Relaxation rate of a birth–death process with saturable gain

A count n = 0, 1, 2, … rises by one at rate b(n) = 2(n + 1)/(n + 5) (saturable gain) and falls by one at rate d(n) = 0.5n (decay). Bound the generator's gap Δ, with no cut-off on n.

Bounds are rounded outwards (lower ones down, upper ones up). Percentages come from the printed bounds.

For any observable f, the differences f(n+1) − f(n) decay under a tridiagonal matrix whose row n is −d(n), a(n) = b(n) + d(n+1), −b(n+1). Constants drop out, so its lowest level is Δ. A positive trial vector with successive ratios v(n) gives Chen's Barta-type bound Δ ≥ inf κ(n), κ = a(n) − d(n)/v(n−1) − b(n+1)v(n).
With v = 1, κ = (n² + 11n + 14)/[2(n + 5)(n + 6)], and runs 7/30, 13/42, 5/14, 7/18, 37/90, 47/110, …. Its least value is at n = 0, so Δ ≥ 7/30.

From π(n+1)/π(n) = b(n)/d(n+1), the equilibrium π runs 0.34, 0.28, 0.18, 0.11, 0.053, 0.023, 0.0093, 0.0034, …, with median 1. Hardy's inequality gives Δ ≥ 1/(4B), where B is the largest product of a tail's probability and the resistance Σ1/(πb) between it and the median. From the unrounded π, the largest on each side are 1/b(0) = 5/2 for n = 0 and 0.195 × 11.8 for n ≥ 3. So Δ ≥ 1/(4 × 2.5) ≥ 0.100.

To force κ ≥ x, take p(n) = b(n+1)v(n) from the pivots p(n) = a(n) − x − b(n)d(n)/p(n−1):
n | b | d | a | p at x = 0.324, rounded down | at 0.325, up
0 | 0.4 | 0 | 0.9 | 0.576 | 0.575
1 | 2/3 | 0.5 | 5/3 | 0.7639 | 0.762
2 | 6/7 | 1 | 33/14 | 0.911 | 0.9073
3 | 1 | 1.5 | 3 | 1.029 | 1.022
4 | 10/9 | 2 | 65/18 | 1.127 | 1.112
5 | 1.2 | 2.5 | 4.2 | 1.214 | 1.178
6 | 14/11 | 3 | 105/22 | 1.303 | 1.207
7 | 4/3 | 3.5 | 16/3 | 1.427 | 1.142
8 | 18/13 | 4 | 153/26 | – | 0.7099
9 | 10/7 | 4.5 | 45/7 | – | −2.952
As p(7) ≥ b(8), continue with v = 1. Then κ(8 + j) − 0.324 ≥ (22j² + 594j + 3004)/[125(j + 13)(j + 14)] ≥ 0, so Δ ≥ 0.324. The pivot −2.952 shows that a finite block has a level at or below 0.325, so Δ ≤ 0.325.

The same two tests, with x optimized:
pivots kept | tail v | Δ ≥ | Δ ≤ | width over the best upper bound | seconds
2 | 1 | 0.275 | 0.591 | 97% | 0.09
4 | 1 | 0.313 | 0.393 | 25% | 0.1
6 | 1 | 0.3227 | 0.340 | 5.3% | 0.08
8 | 1 | 0.32425 | 0.3269 | 0.82% | 0.08
10 | 1 | 0.324426 | 0.32470 | 0.084% | 0.09
12 | 1 | 0.324440 | 0.324461 | 0.0065% | 0.09
14 | 1 | 0.324441 | 0.324443 | <0.001% | 0.08

So 0.324441 ≤ Δ ≤ 0.324443, a width of under 0.001% of the upper bound. Hardy reaches 31% of that bound, and v = 1 reaches 72%. The test function n has ⟨b⟩/Var n ≈ 0.690/2.10, about 1.01 times that bound (uncertified).